The ground-state spin of Ni₁₂ as a trivalent cage of 2 triangles and 6 pentagons

All 12 sites are Ni²⁺ (s = 1). H = Σ J Sᵢ·Sⱼ over 18 bonds (model values, cm⁻¹):
J = 8 on the path 1–2–…–12, 1–3, 1–6, 2–8, 4–9, 5–11, 7–12, 10–12
Without diagonalizing, which total spin from 0 to 12 has the least energy E(S)? M is the total Sᶻ.

Bounds are rounded outwards (lower ones down, upper ones up). Differences and the percentage come from the printed bounds.

Lieb–Mattis fails on the loop 1–2–3–1, with its 3 antiferromagnetic bonds. A best collinear state turns 2, 3, 5, 7, 9, 10 down and frustrates 1–6, 2–3, 9–10, 11–12, for an energy −144 + 2×32 = −80 and |M| = 0.

S(A) sums the spins on the sites A, and a ⊗ b → c gives the sizes of two spins and of their sum. In a coupled state Sᵢ acts as gᵢS(A) (projection theorem), with g = 1 at first. Joining A to B adds the energy K times the product S(A)·S(B), where K = Σ J gᵢgⱼ over the bonds between them:
  Align S(1,4) to 2: g = 1/2.
  Align S(2,9) to 2: g = 1/2.
  Align S(5,10) to 2: g = 1/2.
  Align S(6,12) to 2: g = 1/2.
  S(5,10) with S₁₁, 2 ⊗ 1 → 1: product (2 − 6 − 2)/2 = −3, K = 2×8×(1/2) = 8, energy −24; g scales by (6 − 3)/2 = 3/2 and −1/2.
  S(6,12) with S₇, 2 ⊗ 1 → 1: product (2 − 6 − 2)/2 = −3, K = 2×8×(1/2) = 8, energy −24; g scales by (6 − 3)/2 = 3/2 and −1/2.
  S(1,4) with S₃, 2 ⊗ 1 → 1: product (2 − 6 − 2)/2 = −3, K = 2×8×(1/2) = 8, energy −24; g scales by (6 − 3)/2 = 3/2 and −1/2.
  S(1,3,4) with S(5,10,11), 1 ⊗ 1 → 2: product (6 − 2 − 2)/2 = 1, K = 8×(3/4)×(3/4) = 4.5, energy 4.5; g scales by 1/2 and 1/2.
  S(1,3,4,5,10,11) with S(6,7,12), 2 ⊗ 1 → 1: product (2 − 6 − 2)/2 = −3, K = 3×8×(3/8)×(3/4) + 8×(−1/4)×(3/4) = 5.25, energy −15.75; g scales by (6 − 3)/2 = 3/2 and −1/2.
  S(2,9) with S₈, 2 ⊗ 1 → 1: product (2 − 6 − 2)/2 = −3, K = 2×8×(1/2) = 8, energy −24; g scales by (6 − 3)/2 = 3/2 and −1/2.
  S(1,3…7,10,11,12) with S(2,8,9), 1 ⊗ 1 → 0: product (0 − 2 − 2)/2 = −2, K = 3×8×(9/16)×(3/4) + 8×(−3/8)×(3/4) + 8×(−1/2)×(1/4) = 6.875, energy −13.75.
So min E ≤ −4×24 + 4.5 − 15.75 − 13.75 = −121, with S = 0. A matrix-product state certifies E(0) ≤ −137.71. Any sector with a lower bound above that is out.

Split H − 24M into solvable pieces, whose minima add up to a lower bound. M′ is a piece's own M:
  8 S₁·S₆ − 8M′ is least at 1 ⊗ 1 → 0: 8×(−2) − 8×0 = −16; likewise S₂·S₈, S₃·S₄, S₅·S₁₁, S₇·S₁₂ and S₉·S₁₀
  8 S₄·S₅ − 8M′ is least at 1 ⊗ 1 → 0: 8×(−2) − 8×0 = −16; likewise S₄·S₉, S₅·S₆, S₆·S₇, S₇·S₈ and S₈·S₉
  4 S(1,2,3)² − 16M′ is least at spin 1: 4×2 − 16×1 = −8; likewise S(10,11,12)²
The pieces' fields total 16 + 8 = 24 on 1, 2, 3, 10, 11, 12; 3×8 = 24 on 4…9. Subtract the squares' s(s+1) terms, 48. The sum is −6×16 − 6×16 − 2×8 − 48 = −256, so at M = S, E(S) ≥ −256 + 24S. That reaches −137.71 at S ≈ 4.93, and excludes S ≥ 5.

A moment bound minimizes ⟨H⟩ requiring only ⟨O†O⟩ ≥ 0 for spin polynomials O of a given degree (at degree 3, scalars and vectors on connected sites), and that S² acts as S(S+1) in the moments used. Optimality adds two facts about a sector's lowest state: ⟨[H, Sᵢ·Sⱼ×Sₖ]⟩ = 0, and ⟨[O, [H, O]]⟩ ≥ 0 for O = Σ c Sᵢ·Sⱼ. Certified bounds on E(S) (costs are for S = 0), with a dash where one wasn't run:
S | multiplets | degree 1 (10 moments, <0.1 s) ≥ | degree 2 (232, 0.2 s) ≥ | + optimality (232, 0.3 s) ≥ | + degree 3 (882, 2 s) ≥ | trial ≤
0 | 4213 | −194.65 | −145.95 | −144.76 | −141.61 | −137.71
1 | 11,298 | −191.31 | −142.86 | −141.49 | −138.91 | −133.56
2 | 15,026 | −184.63 | −136.15 | – | – | –
3 | 14,938 | −174.61 | −125.63 | – | – | –
4 | 12,078 | −161.25 | −111.12 | – | – | –
The spins not listed are already excluded.

Degree 1 removes none; degree 2 removes S = 2, 3 and 4; optimality removes none; degree 3 removes none. E(0) is enclosed to 3.9 cm⁻¹ (2.8% of 137.71). The bounds don't decide between S = 0 and 1. The trial energy for S = 1 is 4.15 cm⁻¹ above that for 0, and E(1) is enclosed to 5.35.

Uncertified, symmetrized ⟨Sᵢ·Sⱼ⟩ at S = 0 in the last relaxation (trial state in brackets), for one bond of each symmetry class: −0.71 (−0.66) on 1–2, −1.28 (−1.37) on 1–6, −0.96 (−0.84) on 4–5.